How low can the energy of B₁₀H₁₄ go?

64 nonrelativistic electrons move in the continuum among 24 fixed point nuclei: ten of charge 5 and 14 of charge 1. All Coulomb terms are included. E is the infimum of the ground-state energy, in hartrees, over all positions of the nuclei at which balls around them don't overlap, of radius 1 bohr for B and 0.6 bohr for H. Bound it by hand.

Final and intermediate bounds are rounded outwards (lower ones down, upper ones up), with the constant K rounded down. Gaps come from the printed bounds.

1. The united atom. Drop every repulsion, and give a nucleus of charge Z the share Z/64 of the kinetic energy. The Hamiltonian becomes an average of bare atoms of charge 64, whose shells fill as 2, 8, 18, 32, 4:
E ≥ −2048·(2 + 8/4 + 18/9 + 32/16 + 4/25) ≥ −16711.7.

2. The nearest nucleus. The potential is linear in each nuclear charge, so at worst each is 0 or 5. By Baxter's inequality the whole potential energy is at least −Σ 11/dᵢ, where dᵢ is electron i's distance from the nearest nucleus. The kinetic energy at density ρ is at least K∫ρ^(5/3) (Lieb–Thirring), with K = 2.23 (Frank, Hundertmark, Jex and Nam), and Kρ^(5/3) − Wρ ≥ −cW₊^(5/2) with c = 0.4(0.6/K)^(3/2). Here c ≤ 0.0559. For W = 11/d − 11/0.36, ∫W₊^(5/2) ≤ 24·(5π²/4)·11^(5/2)·√0.36 ≤ 71300, so
E ≥ −0.0559·71300 − 64·11/0.36 ≥ −5941.3.

3. Neutral balls. By Lieb and Oxford, Σ 1/rᵢⱼ averages at least the Hartree energy D less 1.68∫ρ^(4/3). Since 1.68ρ^(4/3) ≤ 0.4ρ^(5/3) + 0.84²ρ/0.4, that costs 0.84²·64/0.4 ≤ 112.9 and leaves K = 1.83, with c ≤ 0.0751. Replace D by its tangent at a set of spherical clouds, each of which screens one nucleus to W = Z(1 − r/R)²/r within a radius R that fits in its ball. By Newton's theorem the clouds' mutual energy cancels the nuclear repulsion. Each cloud's own energy is 2Z²/(3R), and ∫W^(5/2) = (2048π/693)Z^(5/2)√R.
B, with R = 0.9: 2·5²/(3·0.9) + 0.0751·(2048π/693)·5^(5/2)·√0.9 ≤ 55.50
H, with R = 0.6: 2·1²/(3·0.6) + 0.0751·(2048π/693)·1^(5/2)·√0.6 ≤ 1.652
So E ≥ −10·55.50 − 14·1.652 − 112.9 ≥ −691.1.

4. Separate atoms as the trial state. For this bound, take the filling 1s² 2p³, which needn't be the atom's own. Average over determinants and drop exchange. By Newton's theorem each pair repels by at most ⟨1/r⟩ of its later member, so each subshell sees a point charge Z* and can be hydrogenic. Within a nodeless one there is a further factor 1 − C(4n, 2n)/16ⁿ, at most 5/8 for 1s and 0.73 for 2p.
B 1s²: Z* = 5 − 5/16 = 4.6875, energy −2·4.6875²/2 ≤ −21.97
B 2p³: Z* = 5 − 2 − 0.73 = 2.27, energy −3·2.27²/8 ≤ −1.93
A hydrogen atom has −1/2.
Adding the atoms, E ≤ −10·23.9 − 14·1/2 = −246.

Result: −691.1 ≤ E ≤ −246. Relative to the trial state's total binding, 246, the gaps are 6693% (united atom), 2315% (Baxter and Lieb–Thirring) and 181% (neutral balls).